An exciton in a spherical nanocrystal with an ionized acceptor

An electron (1) and a hole (2) have the mass ratio m₂/m₁ = 1.5. In excitonic units, without image forces, H = −0.3∇₁² − 0.2∇₂² + 2/r₁ − 2/r₂ − 1/r₁₂, in the continuum ball r < 1.5, with ψ = 0 at its wall. Enclose E, the lowest L = 0 level.

Bounds are rounded outwards (lower ones, floors and orbital energies down, and upper ones and Ritz values up). Gaps and differences come from the printed numbers.

With T₁ and T₂ the kinetic terms, 0.4T₁ + 0.04T₂ − 1/r₁₂ is hydrogen-like with 1/μ = 0.256, so it's at least −μ/2 ≥ −1.954. The rest, with 0.6T₁ and 0.96T₂, has independent particles. Their orbitals, bounded by local energies and named as in hydrogen, put floors under the first levels. The last column is an estimate from above, from the largest basis below.
level | orbitals | their energies | floor | Ritz value
1 | 1s 1s | 3.421, −5.208 | −3.741 | −2.189
2 | 2s 1s | 6.752, −5.208 | −0.410 | 2.016
3 | 1s 2s | 3.421, −0.833 | 0.634 | 2.355
4 | 2p 2p | 3.915, −1.063 | 0.898 | 2.977
5 | 3d 3d | 4.765, 0.560 | 3.371 | 5.435
Given a floor ρ under level 2, Temple's inequality is E ≥ ⟨H⟩ − variance/(ρ − ⟨H⟩) for ⟨H⟩ < ρ. Lehmann's method optimizes it, and can use any later floor that exceeds the previous level's Ritz value, as at levels 2 and 5.

Let x₁, x₂ and x₁₂ be the distances in units of the radius. Trial functions are (1 − x₁)(1 − x₂) times a polynomial Q in them.
Q = 1 has, in the unit ball, ⟨−½∇₁²⟩ = 5, ⟨−½∇₂²⟩ = 5, ⟨1/x₁⟩ = 5/2, ⟨1/x₂⟩ = 5/2 and ⟨1/x₁₂⟩ = 25/14. In H these count 4/15, 8/45, 4/3, −4/3 and −2/3 times. So ⟨H⟩ ≈ 1.3333 + 0.8889 + 3.3333 − 3.3333 − 1.1905, and E ≤ 1.032. That is above the floor −0.410, so Temple's bound is void.
Q = −1 − x₁ + 2x₂ has ⟨−½∇₁²⟩ = 19/3, ⟨−½∇₂²⟩ = 31/3, ⟨1/x₁⟩ = 2, ⟨1/x₂⟩ = 4 and ⟨1/x₁₂⟩ = 182/99. So ⟨H⟩ ≈ 1.6889 + 1.8370 + 2.6667 − 5.3333 − 1.2256, and E ≤ −0.366. That is above the floor −0.410, so Temple's bound is void.
Q = −5 − 5x₁ + 17x₂ + x₁² + 5x₁x₂ − 14x₂² + x₁x₁₂ + x₂x₁₂ − x₁₂² has ⟨−½∇₁²⟩ ≈ 5.40664, ⟨−½∇₂²⟩ ≈ 16.4948, ⟨1/x₁⟩ = 351365/166568, ⟨1/x₂⟩ ≈ 5.52508 and ⟨1/x₁₂⟩ ≈ 1.98595. So ⟨H⟩ ≈ 1.44177 + 2.93241 + 2.81259 − 7.36677 − 1.32397, and E ≤ −1.503. With variance 13.92, Temple subtracts 13.92/1.094: E ≥ −14.3, which is weaker than level 1's floor.

All Q up to a given degree, with gaps relative to ⟨1/r₁₂⟩ ≈ 1.38:
degree | functions | level whose floor is used | Lehmann lower | Ritz upper | relative gap | seconds, given the integrals
0 | 1 | – | no bound | 1.032 | – | 0.004
1 | 4 | 2 | −117 | −0.5 | 84 | 0.006
2 | 10 | 2 | −13 | −1.55 | 8.3 | 0.006
3 | 20 | 2 | −6.1 | −2.02 | 3.0 | 0.007
4 | 35 | 2 | −3.11 | −2.162 | 0.69 | 0.01
5 | 56 | 5 | −2.232 | −2.1867 | 0.033 | 0.02
7 | 120 | 5 | −2.19029 | −2.189920 | 2.7e-4 | 0.03
9 | 220 | 5 | −2.189951 | −2.189937 | 1.0e-5 | 0.06
The first of these printed bounds to beat the floor −3.741 is at degree 4.

At degree 5, keeping only some powers of x₁₂, with the best Ritz value standing for E:
powers | functions | Lehmann | Ritz | E − Lehmann | Ritz − E
0 only | 21 | −2.53 | −2.159 | 0.34 | 0.031
0, 2, 4 | 34 | −2.50 | −2.179 | 0.31 | 0.011
0, 1 | 36 | −2.37 | −2.1847 | 0.18 | 0.0052

The best function's kinetic energies are 1.460 and 5.041, and the central charge contributes 2.707 and −10.02 (uncertified). As the radius varies:
radius | lower | upper
0.9 | 1.42148 | 1.42150
1.2 | −1.01330 | −1.01328
1.5 | −2.18996 | −2.18993
1.8 | −2.86653 | −2.86631
So E changes sign between 0.9 and 1.2.